Weighted clusters for the spin-1/2 ring-exchange model on the bilayer Union Jack lattice, J = (1, 1, 1, 1), K = 0.1

Spins 1/2 sit on the infinite bilayer Union Jack lattice. Its 2D cell has four sites (A1, A2, B1, B2), and A1(1,0) is A1 shifted by (1,0) cells. Each cell's 14 bonds form four symmetry classes:
class 1, J₁ = 1: A1–A1(1,0), A1–A1(0,1), A2–A2(1,0), A2–A2(0,1) (in a layer, making separate nets)
class 2, J₂ = 1: A1–B1, A1–B1(−1,0), A1–B1(0,−1), A1–B1(−1,−1), A2–B2, A2–B2(−1,0), A2–B2(0,−1), A2–B2(−1,−1) (in a layer, making separate nets)
class 3, J₃ = 1: A1–A2 (rungs, making dimers)
class 4, J₄ = 1: B1–B2 (rungs, making dimers)
H = Σ J Sᵢ·Sⱼ + K Σ R counts each bond once, with K = 0.1 and ħ = 1. Each cell has a term R on the rings A1–A1(0,1)–A1(1,1)–A1(1,0) and A2–A2(0,1)–A2(1,1)–A2(1,0). It is the cyclic permutation of the four spins plus its inverse. Bound the ground-state energy per site, e.

Bounds are rounded outwards (lower ones down, upper ones up). Unless stated otherwise, gaps and percentages come from the printed numbers.

Let c₁, c₂, c₃, c₄ be the means of ⟨S·S⟩ over each class and r that of ⟨R⟩ over the rings. Then e = c₁ + 2c₂ + 0.25 c₃ + 0.25 c₄ + 0.05 r. One bond has S·S = −3/4, 1/4 at total spin 0, 1, with levels −0.75, 0.25. R lies between −2 and 2. Term by term, e ≥ −(7/2) × 0.75 − (1/2) × 0.2 = −2.7250.

Any state bounds e from above. These repeat a unit along the given cell vectors, perhaps with commuting or disjoint gates on top, so that interval arithmetic can evaluate them on the infinite lattice.
optimized unit | repeated by | e ≤
eight unentangled spins | (1,1) (1,−1) | −0.4947
one 16-site cluster | (2,0) (0,2) | −0.6165
one 16-site cluster joined by four 4-site gates | (2,−2) (1,1) | −0.6502

For Anderson's cluster bound, spread one cell's total couplings, 4 for c₁, 8 for c₂, 1 for c₃, 1 for c₄ and 0.2 for r, over the matching terms in a cluster, to make an operator W. Averaged over its symmetry copies, ⟨W⟩ = 4e in the ground state, so e ≥ λ/4 for its lowest eigenvalue λ. The weights can be tuned, and other terms added with weights that cancel over equivalent places, since neither changes that average. These are five of 35 clusters tried with tuned weights, each the best trade-off of bound and simplicity in its size range, except II, picked as a weaker contrast:
I, a class-2 bond with seven of its ten neighbours: A1, B1, A2, B2, A1(1,1), A1(1,0), A1(0,1), B1(−1,0), B1(0,−1)
II, a class-4 bond with its eight neighbours: B1, B2, A1, A2, A1(1,0), A1(0,1), A2(1,0), A2(0,1), A1(1,1), A2(1,1)
III, a class-2 bond with nine of its ten neighbours: A1, B1, A2, B2, A1(1,1), A1(1,0), A1(0,1), B1(−1,0), B1(0,−1), A1(−1,0), A1(0,−1)
IV, a class-2 bond with its ten neighbours and one further site: A1, B1, A2, B2, A1(1,1), A1(1,0), A1(0,1), B1(−1,−1), B1(−1,0), B1(0,−1), A1(−1,0), A1(0,−1), A1(−1,−1)
V, a class-2 bond with its ten neighbours and four further sites: A1, B1, A2, B2, A1(1,1), A1(1,0), A1(0,1), B1(−1,−1), B1(−1,0), B1(0,−1), A1(−1,0), A1(0,−1), A1(−1,−1), B2(−1,−1), A1(1,−1), A1(−1,1)

The table has certified lower bounds on e, with the number of free weights in brackets. The gap is from a row's best bound to the best trial state's energy, relative to 0.6627, that state's depth below the infinite-temperature energy 0.0125.
cluster | sites | bonds by class | equal weights | tuned weights | added pair terms | added four-site terms | gap | seconds
I | 9 | 4+9+1+1 | −1.0516 | −0.9086 (6) | −0.8962 (12) | −0.8867 (62) | 36% | 0.8
II | 10 | 8+8+4+1 | −0.9315 | none free | none free | none free | 42% | 0.2
III | 11 | 6+11+1+1 | −1.0315 | −0.8224 (8) | −0.7999 (19) | −0.7790 (172) | 19% | 22
IV | 13 | 8+15+1+1 | −0.9997 | −0.7933 (13) | −0.7712 (33) | not run | 18% | 4
V | 16 | 12+18+1+2 | −0.9023 | −0.7708 (9) | −0.7542 (27) | not run | 16% | 28
On V, tuned weights close 52% of the gap from −0.9023 and added pair terms 6.6%. The 9 sites of I beat the 10 of II by 0.0448.

Number the sites of V from 1 to 16. Each row's terms share its weight evenly.
for | terms | equal weight | mean in a ground state of that W | tuned weight
c₁ | 1–6, 1–7, 1–11, 1–12 | 4/3 | −0.027 | 3.9
c₁ | 5–6, 5–7, 11–13, 12–13 | 4/3 | −0.417 | 0.16
c₁ | 6–15, 7–16, 11–16, 12–15 | 4/3 | −0.274 | −0.06
c₂ | 1–2, 1–8 | 8/9 | −0.243 | 2.61
c₂ | 1–9, 1–10 | 8/9 | −0.219 | 1.69
c₂ | 2–5, 8–13 | 8/9 | −0.046 | 0.48
c₂ | 2–6, 2–7, 8–11, 8–12 | 16/9 | −0.106 | 2.25
c₂ | 3–4, 3–14 | 8/9 | −0.317 | −0.04
c₂ | 6–10, 7–9, 9–11, 10–12 | 16/9 | −0.172 | 0.97
c₂ | 9–16, 10–15 | 8/9 | −0.237 | 0.04
c₃ | 1–3 | 1 | −0.483 | 1
c₄ | 2–4, 8–14 | 1 | −0.579 | 1
r | 1–7–5–6, 13–11–1–12 | 0.1 | −0.875 | 0.09
r | 11–16–7–1, 12–1–6–15 | 0.1 | −0.638 | 0.11
Equal weights let c₂ be −0.317 on 3–4 but −0.046 on the equivalent 2–5. Tuning gives these two terms the weights −0.020 and 0.24, and both means become −0.176 in a mixture of the tuned W's lowest states. For total Sᶻ = 0, 1, 2, 3, 4, W's lowest levels are −3.0832, −3.0832, −3.0816, −3.0691, −3.0354, and no other sector goes below the least of them. With these rounded weights, interval Cholesky factorization proves W ≥ −3.0832, so e ≥ −0.7708.

That optimum still tells apart operators that the lattice makes equivalent. Added terms equalize the sets (a), (b) and (c) in turn, each the best of up to four tried, using nine of the 18 further free weights.
set | added terms | mean just before its turn | weight
(a) | S·S on 2–11, 2–12, 6–8, 7–8 | −0.026 | 0.22
(a) | S·S on 2–15, 2–16, 8–15, 8–16 | −0.076 | −0.06
(a) | S·S on 5–9, 5–10, 9–13, 10–13 | −0.208 | −0.21
(a) | S·S on 6–9, 7–10, 9–12, 10–11 | −0.072 | 0.05
(b) | S·S on 1–4, 1–14 | 0.136 | 0
(b) | S·S on 2–3, 3–8 | 0.125 | 0.21
(b) | S·S on 3–9, 3–10 | 0.153 | 0.25
(b) | S·S on 4–5, 13–14 | 0.150 | 0.03
(b) | S·S on 4–6, 4–7, 11–14, 12–14 | 0.091 | −0.49
(c) | S·S on 2–8 | 0.124 | −0.29
(c) | S·S on 4–14 | 0.145 | 0.14
(c) | S·S on 9–10 | 0.199 | 0.15
The 14 earlier weights are now 3.83, 0.22, −0.05, 2.51, 1.83, 0.64, 1.98, 0.26, 0.76, 0.02, 1, 1, 0.09, 0.11. With this rounding, W ≥ −3.0281, so e ≥ −0.7571, a gain of 0.0137. With unrounded weights, the three steps bring 61%, 22% and 17% of the gain. The table's −0.7542 comes from a separate certificate, with all 27 free weights tuned to seven decimals.

The best lower bound is the table's entry for V with added pair terms, whose certificate isn't printed. So −0.7542 ≤ e ≤ −0.6502, which is 0.1555 to 0.2595 below the unentangled state's −0.4947. Diagonalizing 20 sites with periods (2,−1) (1,2) gives an uncertified −0.6405, which the upper bound rules out for the infinite lattice.
uncertified mean | optimum of cluster V | best trial state | difference × coefficient in e
c₁ | −0.1718 | −0.1322 | 0.0396
c₂ | −0.1739 | −0.1584 | 0.0310
c₃ | −0.3327 | −0.3445 | −0.0030
c₄ | −0.4975 | −0.4586 | 0.0097
r | −0.5390 | −0.0101 | 0.0264
The last column adds up to 0.1037, which differs from cluster V's gap of 0.1040 owing to rounding.

Retuning cluster IV, without added terms, at other values of K gives these bounds, beside some of its uncertified means:
K | e ≥ | r
−0.5 | −1.0983 | 1.86
−0.3 | −0.9187 | 1.70
−0.1 | −0.7739 | 0.87
0.3 | −0.9055 | −1.26
0.5 | −1.0370 | −1.35
0.9 | −1.3149 | −1.41
Used as a trial state at another K, the original ground state has energy e + (0.5 r)(K − 0.1), which can't be below that row's bound. Since e ≤ −0.6502, K = 0.9 gives r ≥ (−1.3149 + 0.6502)/0.4 ≥ −1.662 and K = −0.1 gives r ≤ (−0.7739 + 0.6502)/(−0.1) ≤ 1.237.